Bound states of a waveguide link with two leads

· · · ↑ · · · ·
· · · A B · · ·
· · · · C D · ·
· · · E F G H ·
· I · J · · K L
· M N O P · · ·
← Q · · · · · ·

The lettered columns are 4, 4, 3, 5, 5, 5 and 5 wide, and the rows, from the top, 5, 3, 3, 3, 4 and 5 high. Each arrow continues its row or column to infinity. With hard walls, bound the eigenvalues λₙ of −∇² below the continuum.

Bounds are rounded outwards (lower ones down, upper ones up). Gaps and binding energies come from the printed numbers.

The leads are 3 and 5 wide, so the continuum's edge is π²/25 = 0.3947842. Hersch's method gives each shared border its own number p, and adds p∫ψ² over that border to the energy on one side and −p∫ψ² on the other, which changes nothing in total. Each piece then separates into intervals with these Robin coefficients at their ends (∞ at walls), and λ₁ is at least the lowest piece's level. The table gives each interval's two coefficients and its ground state, with rounded constants and coordinates measured within the piece, and adds up the exact levels, each rounded down.

piece | x ends: ground state | y ends: ground state | level ≥
A | (∞, −0.35): sinh(0.130x) | (∞, 0.92): sin(0.525y) | −0.017 + 0.275 = 0.258
B | (0.35, ∞): sin(0.447(5−x)) | (−0.09, ∞): sin(0.243(5−y)) | 0.199 + 0.059 = 0.258
C | (∞, 0.29): sin(0.432x) | (0.13, 0.09): cos(0.263y − 0.46) | 0.186 + 0.069 = 0.255
D | (−0.29, ∞): sinh(0.243(5−x)) | (0.07, ∞): sin(0.565(3−y)) | −0.060 + 0.318 = 0.258
E | (∞, −0.65): sinh(0.619x) | (0.91, ∞): sin(0.806(3−y)) | −0.384 + 0.649 = 0.265
F | (0.65, 0.06): sin(0.276x + 0.40) | (∞, −0.13): sin(0.425y) | 0.076 + 0.180 = 0.256
G | (−0.06, 0.46): sin(0.175(5−x) + 0.36) | (∞, −0.07): sin(0.475y) | 0.030 + 0.225 = 0.255
H | (−0.46, ∞): sinh(0.450(5−x)) | (0.35, ∞): sin(0.682(3−y)) | −0.203 + 0.464 = 0.261
I | (∞, ∞): sin(πx/4) | (−0.63, ∞): sinh(0.596(3−y)) | 0.616 − 0.355 = 0.261
J | (∞, ∞): sin(πx/3) | (0.3, −0.91): cosh(0.914y + 0.34) | 1.096 − 0.836 = 0.260
K | (∞, 0.91): sin(0.524x) | (∞, −0.35): sinh(0.130y) | 0.274 − 0.017 = 0.257
L | (−0.91, ∞): sinh(0.910(5−x)) | (∞, ∞): sin(πy/3) | −0.828 + 1.096 = 0.268
M | (∞, −0.09): sin(0.325x) | (0.25, 0.63): sin(0.394(4−y) + 0.56) | 0.105 + 0.155 = 0.260
N | (0.09, −0.59): cosh(0.597x + 0.15) | (∞, ∞): sin(πy/4) | −0.357 + 0.616 = 0.259
O | (0.59, 0.6): cos(0.550x − 0.82) | (∞, −0.3): sinh(0.198y) | 0.302 − 0.040 = 0.262
P | (−0.6, ∞): sinh(0.597(5−x)) | (∞, ∞): sin(πy/4) | −0.357 + 0.616 = 0.259
Q | (0.37, ∞): sin(0.542(4−x)) | (∞, −0.25): sinh(0.178y) | 0.294 − 0.032 = 0.262

The lead at Q, with p = −0.37, has π²/25 − 0.37² ≥ 0.257 and the lead at A, with p = −0.92, has π²/9 − 0.92² ≥ 0.250. So λ₁ ≥ 0.250.

Cutting off a lead 1.5 widths down with a Robin wall of coefficient κ leaves a tail that costs at least its threshold minus κ². So λₙ is at least the smaller of that and the cut region's n-th level, which finite elements bound by Lehmann–Goerisch. The same functions, with tails that decay at the rate κ, give upper bounds. Binding is the edge minus the upper bound.

n | widest lead's κ | lower | upper | binding/edge | gap/binding
1 | 0.3072 | 0.300344 | 0.300350 | 23.9% | 0.0064%

Neumann cuts 0.5 widths down the leads (Robin ones in narrower leads) leave level 2 at or above 0.4001, so exactly one level lies below the edge. The maps give the trial probabilities in percent (uncertified).

n = 1, with under 1% in the leads:
 ·  ·  2 17  ·  ·  ·
 ·  ·  · 38 13  ·  ·
 ·  · <1 18 12 <1  ·
<1  · <1  ·  · <1 <1
<1 <1 <1 <1  ·  ·  ·
<1  ·  ·  ·  ·  ·  ·